Effective mass along ∇y from the ground state's density, in a base-centred orthorhombic lattice with space group Aem2

In the infinite continuum, H = −∇² + (∇²√ρ)/√ρ has ground state √ρ, where

ρ = 1 − 0.3 C₁ − 0.4 C₂ + 0.2 C₃
C₁ = cos x
C₂ = sin x sin y sin z
C₃ = sin 2x sin y cos z

The coordinates are the phases of the reciprocal basis vectors, in which ∇² = ∂x² + 1.5∂y² + 2∂z². For small k along ∇y the lowest band is φ|k|². Bound φ = m/m*, which is also a mean-field condensate's superfluid fraction at this density.

Bounds are rounded outwards (lower ones down, upper ones up). Percentages come from the printed numbers.

For periodic u, the state √ρ exp(iκ(y + u)) has energy κ²J, where J = ⟨ρ|∇(y + u)|²⟩ is a mean over the cell. The best u is exact to order κ², so φ = min J/1.5. Subdividing the cell proves 0.44 ≤ ρ ≤ 1.56, so φ ≥ 0.44. By Cauchy–Schwarz, any conserved current also gives a lower bound. A uniform one gives φ ≥ 1/⟨1/ρ⟩ ≥ 0.92, and straight streamlines (Leggett) the mean of each line's harmonic mean, φ ≥ 0.97. At fixed y, ρ averages to 1, so no u(y) improves on φ ≤ 1.

Any u has a residual r = ∇·ρ∇(y + u), and correcting it would lower J by exactly ⟨r (−∇·ρ∇)⁻¹ r⟩. Replacing ρ there by its extremes puts the minimum between J − R/0.44 and J − R/1.56, where R = ⟨r (−∇²)⁻¹ r⟩. These 13 waves are needed, with −∇²f = tf:

wave | t | mean square
f₁ = sin x cos y sin z | 4.5 | 1/8
f₂ = sin 2x cos y cos z | 7.5 | 1/8
f₃ = sin x cos y cos z | 4.5 | 1/8
f₄ = sin 2y | 6 | 1/2
f₅ = sin 2x cos y sin z | 7.5 | 1/8
f₆ = cos 2x sin 2y | 10 | 1/4
f₇ = sin 3x cos y cos z | 12.5 | 1/8
f₈ = sin 2y cos 2z | 14 | 1/4
f₉ = cos x sin 2y sin 2z | 15 | 1/8
f₁₀ = cos 2x sin 2y cos 2z | 18 | 1/8
f₁₁ = cos 4x sin 2y | 22 | 1/4
f₁₂ = cos 3x sin 2y sin 2z | 23 | 1/8
f₁₃ = cos 4x sin 2y cos 2z | 30 | 1/8

∇y·∇C₁ = 0, ∇y·∇C₂ = 1.5 f₁ and ∇y·∇C₃ = 1.5 f₂. So u = 0 has r = −0.6 f₁ + 0.3 f₂ and R = 0.6²×(1/8)/4.5 + 0.3²×(1/8)/7.5 ≈ 0.01150, giving 0.9825 ≤ φ ≤ 0.9951. Next vary u in f₁ and f₂.

−∇·(C₁∇f₁) = (11/4) f₅
−∇·(C₂∇f₁) = (3/8) f₄ − (5/8) f₆ − (7/8) f₈ + (9/8) f₁₀
−∇·(C₃∇f₁) = (3/4) f₉ − (5/4) f₁₂
−∇·(C₁∇f₂) = (11/4) f₃ + (19/4) f₇
−∇·(C₂∇f₂) = (9/8) f₉ − (13/8) f₁₂
−∇·(C₃∇f₂) = (3/8) f₄ + (7/8) f₈ − (11/8) f₁₁ − (15/8) f₁₃

With coefficients c₁ and c₂, J = 1.5 + 0.15 c₁ − 0.075 c₂ + 0.5625 c₁² + 0.9375 c₂². Near its minimum, u = −0.13 f₁ + 0.04 f₂ has J ≈ 1.488506 and
r = −0.015 f₁ + 0.033 f₃ − 0.0225 f₄ − 0.10725 f₅ + 0.0325 f₆ + 0.057 f₇ + 0.0385 f₈ + 0.0375 f₉ − 0.0585 f₁₀ + 0.011 f₁₁ − 0.0585 f₁₂ + 0.015 f₁₃.
Then R ≈ 0.000412 (its largest parts being 47% from f₅, 10% from f₄ and 7.9% from f₇), so 0.99171 ≤ φ ≤ 0.99217. The best u has the symmetry of ∇y·∇ρ, and all such waves up to a cutoff give:

symmetrized waves in u | J/1.5 ≤ | φ ≥ | φ ≤ | width/(1 − φ) | time
6 with t ≤ 7.5 | 0.99215 | 0.99190 | 0.99208 | 2.3% | 1 ms
14 with t ≤ 15 | 0.992065 | 0.991984 | 0.992042 | 0.73% | 0.9 ms
32 with t ≤ 24.5 | 0.9920278 | 0.9920214 | 0.9920261 | 0.059% | 5 ms
71 with t ≤ 40.5 | 0.99202484 | 0.99202435 | 0.99202470 | 0.0044% | 2 ms
157 with t ≤ 68 | 0.99202459 | 0.99202457 | 0.99202459 | 0.00025% | 7 ms

So 1.00803952 ≤ m*/m ≤ 1.00803955. Second order in ρ − 1 gives 1 − 0.01150/1.5, which is provably too high, by about 3.9% of 1 − φ. Along ∇x, φ lies in [0.94555, 0.94556], so that direction is heavier. Along ∇z, φ lies in [0.98930, 0.98931], so that direction is heavier.

Changing the modulation gives:

ρ | second order | certified φ
1 − 0.15 C₁ − 0.2 C₂ + 0.1 C₃ | 0.99808 | [0.99806, 0.99807]
1 − 0.4 C₂ + 0.2 C₃ | 0.99233 | [0.99222, 0.99223]
1 − 0.3 C₁ + 0.2 C₃ | 0.99900 | [0.99895, 0.99896]
1 − 0.3 C₁ − 0.4 C₂ | 0.99333 | [0.99309, 0.99310]